Band bottom of a hexagonal array of antidots with space group P3₂21

A particle in the infinite continuum has H = −∇²/(4π²) + V. The cell is spanned by two unit vectors 120° apart and a perpendicular one of length 1.6. With centres in fractional coordinates, V = 0.5 in balls of radius 0.2 centred at (2/15, 0.8, 0), (0.2, 1/3, 2/3), (1/3, 0.2, 1/3), (2/3, 13/15, 1/3), (0.8, 2/15, 0) and (13/15, 2/3, 2/3); and V = 0 elsewhere. Bound its least energy E₀.

Bounds are rounded outwards (lower ones down, upper ones up), and each term in a sum's upper bound is rounded up. Percentage widths come from the printed numbers.

The balls fill f = 6×(4π/3)×0.2³/(1.6×√3/2) ≈ 0.145103949 of the cell. So ⟨V⟩ ≈ 0.07255197, its variance is σ² ≈ 0.031012, and 0 ≤ E₀ ≤ 0.07256. Wave vectors are listed in the reciprocal basis, so exp(2πi G·r) is periodic for integers G = (h, j, l), and |G|² = (4/3)[h² + hj + j² + (75/256)l²]. The ground state is periodic, and every wave but the constant has kinetic energy t = |G|² ≥ 0.390625. Temple's bound is ⟨V⟩ − σ²/(0.390625 − ⟨V⟩) ≥ −0.0250, no better than min V. Capping all those t at 0.390625 lowers H to 0.390625 + V minus 0.390625 times the projector on the constant. So E is a lower bound if 0.390625 + V − E is positive, with harmonic mean at least 0.390625. At E = 0.03304 that mean is 1/(0.145103949/0.857585 + 0.854896051/0.357585) ≈ 0.390633.

The Fourier coefficients are V(G) = V f F S, where F = 3(sin x − x cos x)/x³ at x = 2π|G| × radius, and S is the mean of exp(−2πi G·r) over the centres. Let w sum |V(G)|² over a set of equivalent G, so that by Parseval the w total σ². Among the first shells, it vanishes for (0, 0, 1) and (0, 0, 2). Off the constant, H ≥ t, so by the Schur complement any E below 0.390625 with Σ w/(t − E) ≤ ⟨V⟩ − E is a lower bound. Try E = 0.06262, with F and w calculated from unrounded values:

G | count | t | x | F | S | w | w/(t − 0.06262) ≤
(1, 0, 0) | 6 | 4/3 | 1.45 | 0.805 | 0.159 | 0.000519 | 0.000409
(1, 0, 1) | 6 | 331/192 | 1.65 | 0.753 | 0.195 + 0.337i | 0.002719 | 0.001637
(0, 1, 1) | 6 | 331/192 | 1.65 | 0.753 | 0.135 − 0.234i | 0.001302 | 0.000784
(1, 0, 2) | 6 | 139/48 | 2.14 | 0.611 | 0.135 − 0.234i | 0.000859 | 0.000304
(0, 1, 2) | 6 | 139/48 | 2.14 | 0.611 | 0.195 + 0.337i | 0.001793 | 0.000633
(0, 0, 3) | 2 | 225/64 | 2.36 | 0.544 | 1 | 0.003119 | 0.000904

The remaining 0.020701, or 67% of σ², has t ≥ 4 and adds at most 0.005258. The total, 0.009929, is under ⟨V⟩ − E ≥ 0.009931, so E₀ ≥ 0.06262, which beats 0.03304.

Now keep all waves below t = Λ, and write [g] for a function's matrix in them. Schur's bound subtracts ([V²] − [V]²)/(Λ − E) from [V]. Capping the kinetic energy at Λ replaces [V] by [1/(Λ + V − E)]⁻¹ − Λ + E, since a positive g is at least [1/g]⁻¹. Either way, E is a lower bound if t plus that matrix has no eigenvalue below E.

waves | Λ | Ritz (upper) | Schur | capped | width/(⟨V⟩ − E₀) | time
1 | 0.391 | 0.073 | −0.006 | 0.033 | 595% | 4 ms
23 | 2.90 | 0.0699 | 0.0611 | 0.0621 | 116% | 6 ms
43 | 4.39 | 0.0679 | 0.0639 | 0.0641 | 57% | 10 ms
135 | 8.85 | 0.06600 | 0.06516 | 0.06518 | 12% | 60 ms
391 | 52/3 | 0.06594 | 0.06554 | 0.06555 | 5.8% | 0.8 s
989 | 31.1 | 0.06583 | 0.06568 | 0.06568 | 2.2% | 12 s

So 0.06568 ≤ E₀ ≤ 0.06583. The table's percentages take ⟨V⟩ − E₀ as 0.00672197. From 135 waves on, the width falls about as Λ^−1.4. The Ritz state has kinetic energy 0.0062, and 12% of its weight in the balls, which fill 15%.

Second-order perturbation theory has Σw/t ≈ 0.000389 + 0.001577 + 0.000755 + 0.000297 + 0.000619 + 0.000887, plus at most 0.005176. Its energy, in [0.06285, 0.06803], isn't placed on either side of E₀ by these bounds.

At other strengths:

V scaled by | ⟨V⟩ | capped, one wave | E₀ from 391 waves
−1 | −0.07255 | −0.23170 | [−0.08083, −0.08035]
0.25 | 0.01814 | 0.01412 | [0.017672, 0.017699]
1 | 0.07255 | 0.03304 | [0.06555, 0.06594]
4 | 0.29021 | 0.04839 | [0.2010, 0.2055]